An electron in a nanocrystal of tetrahedral symmetry with 34 facets

In nm, the crystal is cut out by x ≤ 3, x + y ≤ 5, x + y − z ≤ 6 and 2x + y + z ≤ 9, with their images under permutations of x, y and z and changes of two signs. Bound the lowest eigenvalue λ of the continuum −∇² with hard walls, and the confinement energy 38.1λ/m meV for an effective mass of m = 0.2 electron masses.

Bounds are rounded outwards (lower ones down, upper ones up). Gaps, percentages and energies in meV come from the printed bounds.

facet | copies | corners | area | distance from (0, 0, 0) | copies×area/distance
x = 3 | 6 | (3, −2, −1), (3, −1, −2), (3, 1, −2), (3, 2, −1), (3, 2, 1), (3, 1, 2), (3, −1, 2), (3, −2, 1) | 14 | 3 | 28
x + y = 5 | 12 | (3, 2, −1), (2, 3, −1), (2, 3, 1), (5/2, 5/2, 3/2), (3, 2, 1) | 9√2/4 | 5√2/2 | 54/5
x + y − z = 6 | 4 | (2, 1, −3), (1, 2, −3), (1, 3, −2), (2, 3, −1), (3, 2, −1), (3, 1, −2) | 3√3 | 2√3 | 6
2x + y + z = 9 | 12 | (3, 2, 1), (5/2, 5/2, 3/2), (9/4, 9/4, 9/4), (5/2, 3/2, 5/2), (3, 1, 2) | 5√6/8 | 3√6/2 | 5

The volume is 84 + 45 + 24 + 45/2 = 351/2, and a ball of that volume has a lower level (Faber–Krahn), so λ ≥ 0.8181. A trial state that is constant on scaled copies of the surface gives λ ≤ π²Σ(area/distance)/(3×volume) ≈ π²×49.800/(3×175.50), at most 0.9336.

The section at height z or −z has the area S = 34 for 0 ≤ z ≤ 1, 33 + 4z − 3z² for 1 ≤ z ≤ 3/2, 36 − 5z²/3 for 3/2 ≤ z ≤ 2, 60 − 16z + z²/3 for 2 ≤ z ≤ 9/4, 33 + 8z − 5z² for 9/4 ≤ z ≤ 5/2 and 83 − 32z + 3z² for 5/2 ≤ z ≤ 3. By Faber–Krahn in the plane it costs at least V = (2.4048255…)²π/S, so the lowest level of −f″ + Vf is a lower bound. With each slab's least V, integrate −f″ + Vf = 0.821f downwards from f(3) = 0:

down to z | largest S | V ≥ | −f′/f
2.8 | 16.92 | 1.07 | 5.02
2.6 | 20.08 | 0.904 | 2.51
2.4 | 23.40 | 0.776 | 1.67
2.2 | 26.41 | 0.687 | 1.23
2 | 29.33 | 0.619 | 0.954
1.8 | 30.60 | 0.593 | 0.762
1.6 | 31.73 | 0.572 | 0.618
1.4 | 32.72 | 0.555 | 0.502
1.2 | 33.48 | 0.542 | 0.405
1 | 34.00 | 0.534 | 0.321
0.8 | 34.00 | 0.534 | 0.248
0.6 | 34.00 | 0.534 | 0.181
0.4 | 34.00 | 0.534 | 0.119
0.2 | 34.00 | 0.534 | 0.060
0 | 34.00 | 0.534 | 0.0025

With no node and f still growing at the middle, λ ≥ 0.821. Among states even under x ↔ y and x ↔ −y, Liu's Crouzeix–Raviart bound (14494 faces) puts the first two levels above 0.794 and 1.49. Given the second, Lehmann–Goerisch turns each Ritz upper bound into a lower one, here with polynomials on 182 tetrahedra:

degree | functions | lower | upper | gap/upper | time
2 | 206 | 0.832 | 0.878 | 5.2% | 40 ms
3 | 731 | 0.8566 | 0.8585 | 0.22% | 0.1 s
4 | 1780 | 0.85750 | 0.85794 | 0.051% | 0.2 s
6 | 6178 | 0.857740 | 0.857795 | 0.0064% | 1.5 s

With 0.857740 ≤ λ ≤ 0.857795, the energy is 163.399 to 163.410 meV, of which Faber–Krahn proves 95% and the slices 96%. The lowest level that is odd under x ↔ y lies in [1.7338, 1.7369], by the same method, so it is 166.87 to 167.48 meV higher.